Barta bounds for the 6gδ level of NBe¹⁰⁺ at R = 2

An electron in ℝ³ has H = −½Δ − 7/r_A − 4/r_B in atomic units, with A and B fixed 2 apart. With ξ = (r_A+r_B)/2 and η = (r_B−r_A)/2, 6gδ is ρ²e^(2iφ)f(ξ)g(η), in cylindrical ρ and φ, where f has one node and g has 2 nodes. We enclose its energy E without any integral.

Bounds are rounded outwards (lower ones down, upper ones up). Gaps come from the printed bounds.

For E = −(1/2)p², 2r_Ar_B(H−E) acts on fg as the sum of
X = −(ξ²−1)∂² − 6ξ∂ + p²(ξ²−1) − 22ξ and Y = −(1−η²)∂² + 6η∂ + p²(1−η²) − 6η.
X's second eigenvalue α and Y's third β grow with p and cancel at 6gδ, so α + β ≥ 0 at some p proves E ≥ −(1/2)p². Barta's inequality, applied between the nodes, keeps them within the ranges of Xf/f and Yg/g for trial functions with the right numbers of nodes. These ratios have poles unless Xf and Yg vanish at the nodes.

From below, take p = 1.855, t = (ξ−1)/(ξ+1) in [0,1), and f = (ξ+1)^(2.93) e^(−1.855ξ)h(t). Then Xf/f has the term (3.71×5.93 − 22)ξ ≥ 0.0003, and the rest is −19.6603 − 14.4449t − [t(1−t)²h″ + (3 − 3.56t − 6.86t²)h′]/h. Put h = (t−0.47)exp(∫v dt) with v = ℓ + (t−0.47)(−0.27), where ℓ ≈ 0.7142 has the least degree that makes Xf vanish at 0.47. That makes the rest
−15.8005 − 1.4927t + 3.6292t² − 2.7309t³ + 0.6000t⁴ − 0.0729t⁵,
whose turning and end values are −15.8005 at t = 0, −15.9908 at 0.30, −15.8432 at 0.87 and −15.8679 at 1. Adding the ξ term's 0.0003, α ≥ −15.991.
Put g = (η+0.25)(η−0.51)exp(∫v dη) with v = ℓ + (η+0.25)(η−0.51)(−0.03), where ℓ ≈ 0.5935 + 0.3109η has the least degree that makes Yg vanish at −0.25 and 0.51. Then Yg/g = 3.4410 − 6η − 3.4410η² − (1−η²)(0.6755 + 0.3207η + 0.0657η² − 0.0191η³ + 0.0009η⁴) + 6η(0.5973 + 0.3187η − 0.03η²) − (−13.2501 − 2.6557η − 1.2591η² + 0.12η³), the last bracket coming from differentiating the factor (η+0.25)(η−0.51). That is
16.0156 − 0.0810η + 0.3399η² + 0.0398η³ + 0.0648η⁴ − 0.0191η⁵ + 0.0009η⁶,
whose turning and end values are 16.4816 at η = −1, 16.0109 at 0.12 and 16.3610 at 1. So β ≥ 16.010, α + β ≥ 0.019, and E ≥ −(1/2)(1.855)² ≥ −1.721. Here and below, coefficients are shown rounded, but each step and value uses the exact ones.

From above, take p = 1.845, and f = (ξ+1)^(2.962) e^(−1.845ξ)h(t). Then Xf/f has the term (3.69×5.962 − 22)ξ ≤ −0.00022, and the rest is −19.8158 − 14.6974t − [t(1−t)²h″ + (3 − 3.456t − 6.924t²)h′]/h. Put h = (t−0.4734)exp(∫v dt) with v = ℓ + (t−0.4734)(−0.418), where ℓ ≈ 0.7152 has the least degree that makes Xf vanish at 0.4734. That makes the rest
−16.2180 − 0.7597t + 3.3704t² − 4.1755t³ + 1.1128t⁴ − 0.1747t⁵,
whose turning and end values are −16.2180 at t = 0, −16.2697 at 0.15, −16.2131 at 0.49 and −16.8448 at 1. Adding the ξ term's −0.00022, α ≤ −16.213.
Put g = (η+0.247)(η−0.509)exp(∫v dη) with v = ℓ + (η+0.247)(η−0.509)(−0.029 − 0.004η), where ℓ ≈ 0.6005 + 0.2706η has the least degree that makes Yg vanish at −0.247 and 0.509. Then Yg/g = 3.4040 − 6η − 3.4040η² − (1−η²)(0.6437 + 0.2809η + 0.0319η² − 0.0204η³ − 0.0014η⁴ + 0.0002η⁵ + (2×10⁻⁵)η⁶) + 6η(0.6041 + 0.2787η − 0.0280η² − 0.004η³) − (−13.3902 − 2.6575η − 1.1137η² + 0.1139η³ + 0.016η⁴)
= 16.1505 + 0.0013η − 0.0062η² + 0.0197η³ − 0.0066η⁴ − 0.0206η⁵ − 0.0015η⁶ + 0.0002η⁷ + (2×10⁻⁵)η⁸,
whose turning and end values are 16.1358 at η = −1, 16.1510 at 0.49 and 16.1368 at 1. So β ≤ 16.151, α + β ≤ −0.062, and E ≤ −(1/2)(1.845)² ≤ −1.7020.

At p = 1.855, α's floor −15.991 becomes −18.98 with the node 0.47 at 0.46, −17.15 with the node 0.47 at 0.48 and −16.09 without the coefficient −0.27. At p = 1.855, β's floor 16.010 becomes 14.14 with the node −0.25 at −0.3, 12.15 with the node −0.25 at −0.2, 10.62 with the node 0.51 at 0.46, 13.28 with the node 0.51 at 0.56 and 15.993 without the coefficient −0.03. Without (ξ+1)^(2.93), Xf/f would fall like −10.87ξ and give no bound.

Tuning p, the nodes and the polynomials in the two exponents, of the listed degrees in t and η, gives these bounds on E. It starts from a fit to the finite-difference results below. The slack is how far the floors lie under α and β at the true p.
degrees | lower | upper | gap/(−E) | slack under α, β | time
1, 2 | −1.721 | −1.657 | 3.7% | 0.1, 0.08 | 80 ms
1, 3 | −1.716 | −1.661 | 3.2% | 0.1, 0.003 | 90 ms
2, 4 | −1.7097 | −1.7058 | 0.23% | 0.03, 0.0008 | 0.1 s
2, 5 | −1.7096 | −1.7059 | 0.22% | 0.03, 8×10⁻⁶ | 0.1 s
3, 6 | −1.70794 | −1.70741 | 0.031% | 0.001, 8×10⁻⁶ | 0.1 s
4, 8 | −1.707895 | −1.707867 | 0.0016% | 0.0003, <10⁻⁶ | 0.1 s
5, 10 | −1.7078799 | −1.7078761 | 0.00022% | 1×10⁻⁵, <10⁻⁶ | 0.2 s

Finite differences, uncertified, give E ≈ −1.70788 and α = −β ≈ −16.15, with f vanishing at t ≈ 0.472 and g vanishing at η ≈ −0.247 and 0.509.